A particle in a wavy disc with the harmonics 5 and 6

A hard wall follows (ρ cos t, ρ sin t), with ρ = 1 + 0.1 cos 5t + 0.05 cos 6t. Bound the lowest eigenvalue λ of the continuum −∇² inside.

Bounds, including those on the sums u and v, are rounded outwards (lower ones down, upper ones up). Percentages come from the printed bounds.

The area is 1.00625π, so Faber–Krahn gives λ ≥ 5.747. In polar coordinates, these two sums solve −∇²ψ = k²ψ exactly, for k = 2.39 and 2.56:

u = J₀(2.39r) + 0.01 J₃(2.39r) cos 3θ − 0.03 J₄(2.39r) cos 4θ + 7.7 J₅(2.39r) cos 5θ + 18 J₆(2.39r) cos 6θ
v = J₀(2.56r) − 0.12 J₁(2.56r) cos θ + 0.01 J₂(2.56r) cos 2θ − 0.02 J₃(2.56r) cos 3θ − 0.11 J₄(2.56r) cos 4θ + 5 J₅(2.56r) cos 5θ + 9.3 J₆(2.56r) cos 6θ

Along the part of the wall that symmetry doesn't repeat, with each term rounded to four decimals and left out if that gives zero:

t | r | u on the wall | v on the wall
0° | 1.150 | −0.1635 + 0.0026 − 0.0030 + 0.2279 + 0.1280 = 0.1920 | −0.2405 − 0.0432 + 0.0048 − 0.0060 − 0.0137 + 0.1987 + 0.0958 = −0.0041
15° | 1.026 | −0.0242 + 0.0015 − 0.0010 + 0.0356 = 0.0119 | −0.1091 − 0.0537 + 0.0040 − 0.0034 − 0.0048 + 0.0314 = −0.1356
30° | 0.863 | 0.1874 + 0.0006 − 0.0543 − 0.0259 = 0.1078 | 0.1046 − 0.0576 + 0.0020 + 0.0027 − 0.0484 − 0.0197 = −0.0164
45° | 0.929 | 0.0987 − 0.0012 + 0.0015 − 0.0622 = 0.0368 | 0.0135 − 0.0445 + 0.0027 + 0.0069 − 0.0552 = −0.0766
60° | 1.100 | −0.1103 − 0.0024 + 0.0013 + 0.0938 + 0.1004 = 0.0828 | −0.1915 − 0.0243 − 0.0024 + 0.0055 + 0.0060 + 0.0822 + 0.0754 = −0.0491
75° | 1.097 | −0.1066 − 0.0017 − 0.0013 + 0.1788 = 0.0692 | −0.1880 − 0.0126 − 0.0041 + 0.0039 − 0.0059 + 0.1566 = −0.0501
90° | 0.950 | 0.0715 − 0.0016 − 0.0444 = 0.0255 | −0.0140 − 0.0044 − 0.0074 − 0.0337 = −0.0595
105° | 0.903 | 0.1332 + 0.0011 − 0.0007 − 0.0746 = 0.0590 | 0.0487 + 0.0167 − 0.0036 − 0.0026 − 0.0031 − 0.0663 = −0.0102
120° | 1.000 | 0.0077 + 0.0020 + 0.0010 − 0.0614 + 0.0592 = 0.0085 | −0.0778 + 0.0289 − 0.0023 − 0.0046 + 0.0044 − 0.0542 + 0.0448 = −0.0608
135° | 1.071 | −0.0773 + 0.0016 + 0.0024 + 0.1178 = 0.0445 | −0.1603 + 0.0364 − 0.0037 + 0.0110 + 0.1034 = −0.0132
150° | 1.037 | −0.0371 + 0.0011 + 0.1249 − 0.0723 = 0.0166 | −0.1217 + 0.0473 + 0.0023 + 0.0049 + 0.1099 − 0.0546 = −0.0119
165° | 0.974 | 0.0404 − 0.0013 − 0.0009 − 0.0282 = 0.0100 | −0.0453 + 0.0578 + 0.0039 + 0.0030 − 0.0040 − 0.0250 = −0.0096
180° | 0.950 | 0.0715 − 0.0017 − 0.0016 − 0.0973 + 0.0444 = 0.0153 | −0.0140 + 0.0616 + 0.0044 + 0.0041 − 0.0074 − 0.0862 + 0.0337 = −0.0038

A fine grid with a bound on the second derivative proves u ≥ 0.0064 and v ≤ −0.0038 on the whole wall. As v(0) = 1, a nodal domain of v lies inside, so λ ≤ 2.56² = 6.5536. If u were negative somewhere inside, that nodal domain would have the level 2.39², and so by Faber–Krahn an area of at least 1.012π. The area 1.00625π is too small. So u is positive, and by Barta λ ≥ 2.39² = 5.7121, which falls short of the first bound. Linear programs for the coefficients, which must leave a margin for the gaps in the grid, give:

highest order | lower | upper | gap/upper | time
0 | 4.37 | 7.90 | 45% | 0.2 s
1 | 4.70 | 7.31 | 36% | 0.3 s
2 | 4.71 | 7.23 | 35% | 0.4 s
4 | 4.74 | 7.04 | 33% | 0.5 s
7 | 5.78 | 6.51 | 11% | 0.8 s
11 | 5.96 | 6.33 | 5.8% | 1.0 s
17 | 6.05 | 6.25 | 3.2% | 1.3 s

The best lower bound, 6.05, beats Faber–Krahn by 5.3%.